Casimir bounds for Cr₉ as a rectified triangular prism

All 9 sites are Cr³⁺ (s = 3/2). H = Σ J Sᵢ·Sⱼ over 18 bonds (model values, cm⁻¹):
J = 20 on 1–3, 1–5, 2–3, 2–7, 3–4, 3–8, 4–5, 5–6, 5–9, 6–7, 7–8, 7–9
J = 8 on 1–2, 1–6, 2–6, 4–8, 4–9, 8–9
Bound E₀, the lowest of its 262,144 energies, by splitting H into solvable pieces.

Bounds are rounded outwards (lower ones down, upper ones up). Gaps, the slack and its shares come from the printed numbers.

If H is a sum of pieces, E₀ is at least the sum of their lowest eigenvalues. S(A) sums the spins on the sites A, so S(A)² = Σ s(s+1) + 2Σ Sᵢ·Sⱼ. Two such spins of sizes a and b, coupled to c (written a ⊗ b → c), have S(A)·S(B) = [c(c+1) − a(a+1) − b(b+1)]/2. Images are under the 12 symmetries generated by (2 6)(3 5)(8 9), (1 2)(4 8)(5 7) and (1 4)(2 8)(6 9).

Minimizing each bond, E₀ ≥ −6×8×(3/2)×(3/2 + 1) − 12×20×(3/2)×(3/2 + 1) = −1080. That would need S₁·S(2,3,5,6) = −4×3.75 = −15, below its minimum −10.5.

A star is a site with some of its neighbours. A linear program shares the couplings among stars:
  4 S₁·S(2,3,5,6) ≥ −4×(3/2)×(6 + 1) = −42 [6 images]
  16 S₃·S(1,2,4,8) ≥ −16×(3/2)×(6 + 1) = −168; likewise S₅·S(1,4,6,9) and S₇·S(2,6,8,9)
Pairs in several pieces get their full J: 2×4 = 8 on 1–2; 16 + 4 = 20 on 1–3 (and pairs equivalent by symmetry). So E₀ ≥ −6×42 − 3×168 = −756. No weights do better: ⟨Sᵢ·Sⱼ⟩ = −2.625 on 1–2, 1–3, 1–5, 1–6, 2–3, 2–6, 2–7, 3–4, 3–8, 4–5, 4–8, 4–9, 5–6, 5–9, 6–7, 7–8, 7–9, 8–9 obeys all such inequalities at this energy. But it makes S(1,2,3)² = 11.25 + 2×(−3×2.625) = −4.5, below its minimum 0.75.

Adding triangles:
  12 S₃·S(1,2,4,8) ≥ −12×(3/2)×(6 + 1) = −126; likewise S₅·S(1,4,6,9) and S₇·S(2,6,8,9)
  4 S(1,2,3)² ≥ 4×(1/2)×(3/2) = 3; likewise S(1,5,6)², S(2,6,7)², S(3,4,8)², S(4,5,9)² and S(7,8,9)²
Pairs in several pieces get their full J: 12 + 8 = 20 on 1–3 (and pairs equivalent by symmetry). Subtract the squares' s(s+1) terms, 72×3.75 = 270. So E₀ ≥ −3×126 + 6×3 − 270 = −630. Bicliques such as S(1,2)·S(3,6) gain nothing.

S(A)², S(B)² and S(A)·S(B) commute, so mixed pieces are solvable too, bonded or not:
  −5 S(1,2,6)·S(4,8,9) + 1.5 S(1,2,6)² + 1.5 S(4,8,9)² is least at 9/2 ⊗ 9/2 → 9: −5×20.25 + 1.5×24.75 + 1.5×24.75 = −27
  20 S₃·S(1,2,4,8) + 2.5 S(1,2,4,8)² is least at 3/2 ⊗ 6 → 9/2: 20×(−10.5) + 2.5×42 = −105 [3 images]
  −5 S₁·S₄ ≥ −5×(3/2)×(3/2) = −11.25; likewise S₂·S₈ and S₆·S₉
Pairs in several pieces get their full J: 5 + 3 = 8 on 1–2; 2×5 − 2×5 = 0 on 1–4; 5 − 5 = 0 on 1–8 (and pairs equivalent by symmetry). Subtract the squares' s(s+1) terms, 39×3.75 = 146.25. So E₀ ≥ −27 − 3×105 − 3×11.25 − 146.25 = −522.

Any state's mean energy bounds E₀ from above. A collinear state with 3, 5, 7 down frustrates 1–2, 1–6, 2–6, 4–8, 4–9, 8–9 and gives −12×45 + 6×18 = −432. In a coupled state Sᵢ acts as gᵢS(A) (projection theorem), with g = 1 at first. Joining A to B adds the energy K times the product S(A)·S(B), where K = Σ J gᵢgⱼ over the bonds between them:
  Align S(1,2,4,8) to 6: g = 1/4, inner bonds 2×8×2.25 = 36.
  Align S(5,7) to 3: g = 1/2.
  Align S(6,9) to 3: g = 1/2.
  S(1,2,4,8) with S₃, 6 ⊗ 3/2 → 9/2: product (24.75 − 42 − 3.75)/2 = −10.5, K = 4×20×(1/4) = 20, energy −210; g scales by (42 − 10.5)/24.75 = 14/11 and −3/11.
  S(1,2,3,4,8) with S(6,9), 9/2 ⊗ 3 → 15/2: product (63.75 − 24.75 − 12)/2 = 13.5, K = 4×8×(7/22)×(1/2) = 56/11, energy 756/11; g scales by (24.75 + 13.5)/63.75 = 3/5 and 2/5.
  S(1,2,3,4,6,8,9) with S(5,7), 15/2 ⊗ 3 → 9/2: product (24.75 − 63.75 − 12)/2 = −25.5, K = 4×20×(21/110)×(1/2) + 4×20×(1/5)×(1/2) = 172/11, energy −4386/11.
So E₀ ≤ 36 − 210 + 756/11 − 4386/11 = −504, with S = 9/2.

method | certified E₀ | relative gap to −519.79
18 bonds | ≥ −1080.00 | 108%
+ 99 stars | ≥ −756.00 | 45%
+ 8 triangles | ≥ −630.00 | 21%
+ 9 bicliques | ≥ −630.00 | 21%
7 pieces as above | ≥ −522.00 | 0.43%
SDP, ⟨O†O⟩ ≥ 0 for O linear in the spins (6 moments, <0.1 s) | ≥ −720.01 | 39%
SDP, O quadratic (80 moments, <0.1 s) | ≥ −520.88 | 0.21%
collinear | ≤ −432.00 | 17%
coupled | ≤ −504.00 | 3.0%
matrix-product state (80 multiplets kept, S = 9/2, 2 s) | ≤ −519.79 | 0

Uncertified ⟨Sᵢ·Sⱼ⟩, averaged over images, in the matrix-product state (coupled state in brackets): 2.10 (2.18) on 1–2, −2.59 (−2.54) on 1–3. The last split's slack, −519.79 + 522 = 2.21, divides among its pieces by how far their means in that state (from unrounded correlations) exceed their minima:
piece | mean | minimum | share with images
−5 S(1,2,6)·S(4,8,9) + 1.5 S(1,2,6)² + 1.5 S(4,8,9)² | −25.19 | −27 | 82%
20 S₃·S(1,2,4,8) + 2.5 S(1,2,4,8)² | −104.866 | −105 | 18%
−5 S₁·S₄ | −11.2499 | −11.25 | <0.5%